Quenched free energy of a disordered directed polymer on three lanes

A directed path runs along three lanes, and at each step stays, with weight x, or moves to an adjacent lane. It then gains the weight u, v or w of the lane it is in. Steps are independently of type A with (u, v) = (4, 1) or B with (u, v) = (1, 4), equally likely, and x = 3 and w = 1 throughout. Bound γ = lim ⟨ln Z⟩/N = −βf per step.

Bounds are rounded outwards (lower ones down, upper ones up), as are the least and greatest ratios below. Gaps come from the printed numbers.

The state is the lane. From the old state (row) to the new (column), the transfer matrices are A = [12 1 0; 4 3 1; 0 1 3] and B = [3 4 0; 1 12 1; 0 4 3].

By Jensen, averaging Z itself bounds γ from above: (1/2)A + (1/2)B = [15 5 0; 5 15 2; 0 5 6]/2 has the characteristic polynomial 4λ³ − 72λ² + 370λ − 525 and top eigenvalue 10.1801, so γ ≤ 2.3205. Multiplying each type's matrix by some c > 0 only adds ⟨ln c⟩ to γ, but can improve this annealed bound (Morita). Annealing shifts the types' frequencies to 0.480 and 0.520, and c = (14, 13) counters that. It gives [207 66 0; 69 198 27; 0 66 81]/2, with eigenvalue 137.2930, and subtracting (1/2) ln 14 + (1/2) ln 13 leaves γ ≤ 2.3202. Such weights on runs of 2, 3 and 4 steps give 2.3066, 2.30495 and 2.304696. From below, ln Z is convex in the entries' logarithms, so each entry may be replaced by its geometric mean: [6 2 0; 2 6 1; 0 2 3] has eigenvalue 8.2015, and γ ≥ 2.1043.

End the product of matrices with the column e = (1, 3, 1), which doesn't change γ. A step M after the k steps W multiplies Z by a weighted mean of the ratios of WMe's components to We's, whatever came earlier. So the mean logarithms of the least and greatest ratio bound γ.
k = 0: Ae = (15, 14, 6): 14/3 to 15; Be = (15, 38, 15): 38/3 to 15. So (1/2) ln(14/3) + (1/2) ln(38/3) ≤ γ ≤ ln 15, or 2.039 ≤ γ ≤ 2.709.
k = 1: AAe = (194, 108, 32): 16/3 to 194/15; ABe = (218, 189, 83): 27/2 to 218/15; BAe = (101, 189, 74): 74/15 to 101/15; BBe = (197, 486, 197): 243/19 to 197/15. So (1/4) ln(16/3) + (1/4) ln(27/2) + (1/4) ln(74/15) + (1/4) ln(243/19) ≤ γ ≤ (1/4) ln(194/15) + (1/4) ln(218/15) + (1/4) ln(101/15) + (1/4) ln(197/15), or 2.105 ≤ γ ≤ 2.430.
k = 2: AAAe = (2436, 1132, 204): 51/8 to 1218/97; AABe = (2805, 1522, 438): 219/16 to 14.459; ABAe = (1401, 1045, 411): 411/83 to 6.427; ABBe = (2850, 2443, 1077): 349/27 to 13.074; BAAe = (1014, 1522, 528): 264/37 to 10.040; BABe = (1410, 2569, 1005): 1005/74 to 13.961; BBAe = (1059, 2443, 978): 978/197 to 5.376; BBBe = (2535, 6226, 2535): 12.810 to 12.869. The unrounded ratios give 2.169 ≤ γ ≤ 2.352.
k = 3: AAAAe = (30364, 13344, 1744): 436/51 to 12.465; AAABe = (35182, 16224, 2836): 709/51 to 14.443; AABAe = (17857, 9150, 2278): 5.200 to 6.367; AABBe = (36643, 19806, 5674): 12.954 to 13.064; ABAAe = (13690, 9150, 3106): 7.557 to 9.772; ABABe = (19489, 14352, 5584): 13.586 to 13.911; ABBAe = (15151, 12543, 5377): 4.992 to 5.317; ABBBe = (36646, 31353, 13831): 12.833 to 12.859; BAAAe = (11836, 16224, 5140): 9.734 to 11.673; BAABe = (14503, 21507, 7402): 14.018 to 14.303; BABAe = (8383, 14352, 5413): 5.386 to 5.946; BABBe = (18322, 33243, 13003): 12.938 to 12.995; BBAAe = (9130, 19806, 7672): 7.844 to 8.622; BBABe = (14506, 33243, 13291): 13.589 to 13.698; BBBAe = (12949, 31353, 12706): 5.012 to 5.109; BBBBe = (32509, 79782, 32509): 12.814 to 12.825. The unrounded ratios give 2.235 ≤ γ ≤ 2.324.

Gaps are relative to the plain annealed bound's excess over the last row's midpoint, 0.0159.
k | sequences | γ ≥ | γ ≤ | gap | time
3 | 16 | 2.235 | 2.324 | 560% | <0.01 s
4 | 32 | 2.273 | 2.313 | 252% | <0.01 s
5 | 64 | 2.291 | 2.308 | 107% | <0.01 s
6 | 128 | 2.2990 | 2.3059 | 43% | <0.01 s
7 | 256 | 2.3023 | 2.3052 | 18% | <0.01 s
8 | 512 | 2.3036 | 2.3049 | 8.2% | <0.01 s
10 | 2,048 | 2.30447 | 2.30469 | 1.4% | 0.01 s
12 | 8,192 | 2.304616 | 2.304652 | 0.23% | 0.05 s
14 | 32,768 | 2.3046400 | 2.3046460 | 0.038% | 0.2 s
16 | 131,072 | 2.3046440 | 2.3046452 | 0.0075% | 0.6 s
18 | 524,288 | 2.30464479 | 2.30464497 | 0.0011% | 2 s

The periodic chain AB = [37 60 1; 15 56 6; 1 24 10] grows at 2.1879 per step, below γ. Long pure stretches, with eigenvalues 12.4290 and (15 + √113)/2, give 2.5353, above γ.